Alignment of BeF₂ in 1000 GW/cm²

Treat BeF₂ as a rigid linear rotor with B = 6.97 GHz. A nonresonant laser of 1000 GW/cm², polarized linearly, acts on its polarizability anisotropy of 0.57 Å³ (B3LYP/def2-TZVPPD). The coupling is 0.3163 GHz per Å³·GW/cm². In units of B, rounded, with constants dropped and nuclear spin ignored,

H = J² − 25.9 cos²θ,

where θ is the angle between axis and field. The angular momentum J has projection M = 2 on the field. Bound the lowest energy E in this sector, and its ⟨cos²θ⟩. All claims are about this model, not about experiment.

Bounds, including derived ones and the tabulated min U and max U, are rounded outwards (lower ones down, upper ones up). Slacks come from the printed numbers.

Put c = cos θ and write the state's θ dependence as (1 − c²)f(c). Then H takes f to −(1 − c²)f″ + 6cf′ + (6 − 25.9c²)f. Dropping the derivatives gives E ≥ −19.90, from c = −1. The field-free state f = 1 has ⟨c⟩ = 0 and ⟨c²⟩ = 1/7, so E ≤ 2.300.

For f = exp(∫W dc) the local energy is

U = 6 − 25.9c² + 6cW − (1 − c²)(W′ + W²),

and Barta's inequalities put E between its least and greatest values on [−1, 1]. The least is concave in W, so finding a good polynomial W is a convex problem.

W = 4c gives U = 2 − 13.9c² + 16c⁴, with minima −1.02 at c = ±0.66.

W = 4.862c − 1.598c³ gives U ≈ 1.138 − 10.711c² + 24.796c⁴ − 18.0926c⁶ + 2.5536c⁸, with minima −0.317 at c = ±0.57 and −0.316 at c = ±1.

W = 5.594c − 4.09c³ + 2.08c⁵ gives U ≈ 0.406 − 5.76484c² + 29.84176c⁴ − 62.87806c⁶ + 57.01354c⁸ − 21.3408c¹⁰ + 4.3264c¹², with minima 0.0241 at c = ±0.42 and 0.0262 at c = ±0.81.

In the table, Ritz's upper bound uses a polynomial f of one degree more than W. Degree 25 gives E ≤ 0.11999359, which is 2.18 below the field-free state's energy. Slack is the distance from min U up to that bound, relative to 2.18. The moments are those of the dual optimum, an uncertified distribution on the lowest points of U.

degree of W | min U | slack | max U | Ritz | ⟨c²⟩ | time
1 | −1.1 | 56% | 4.1 | 0.33 | 0.426 | 40 ms
3 | −0.32 | 20% | 1.2 | 0.1246 | 0.388 | 60 ms
5 | 0.024 | 4.4% | 1.7 | 0.120025 | 0.363 | 90 ms
7 | 0.082 | 1.7% | 0.24 | 0.11999368 | 0.356 | 100 ms
9 | 0.1119 | 0.37% | 0.52 | 0.11999359 | 0.351 | 200 ms
11 | 0.1171 | 0.13% | 0.140 | 0.11999359 | 0.349 | 200 ms

The state of degree 25 has ⟨c²⟩ = 0.348. Altogether 0.1171 ≤ E ≤ 0.11999359, or about 0.8364 GHz for BeF₂. Ritz's bound is at least as close as Barta's in every row.

E is concave in the coupling x = 25.9 of cos²θ, with slope −⟨cos²θ⟩. Lower bounds on either side (each from its own W), with the Ritz bound at x (rounded up), therefore enclose the slope. W of degree 1 gives E ≥ 2.6 at x = 15.9 and E ≥ −5.8 at 35.9, so (2.6 − 0.2)/10 ≤ ⟨cos²θ⟩ ≤ (0.2 + 5.8)/10, or 0.24 ≤ ⟨cos²θ⟩ ≤ 0.60. W of degree 3 gives E ≥ 2.9 at x = 15.9 and E ≥ −4.7 at 35.9, so (2.9 − 0.2)/10 ≤ ⟨cos²θ⟩ ≤ (0.2 + 4.7)/10, or 0.27 ≤ ⟨cos²θ⟩ ≤ 0.49. W of degree 11 gives E ≥ 0.46 at x = 24.9 and E ≥ −0.239 at 26.9, so (0.46 − 0.12)/1 ≤ ⟨cos²θ⟩ ≤ (0.12 + 0.239)/1, or 0.340 ≤ ⟨cos²θ⟩ ≤ 0.359.

Gaps and ratios use the printed bounds unless stated. Intermediate decimals and uncertified values are each rounded from full precision. The final lower bound is the table's at degree 11.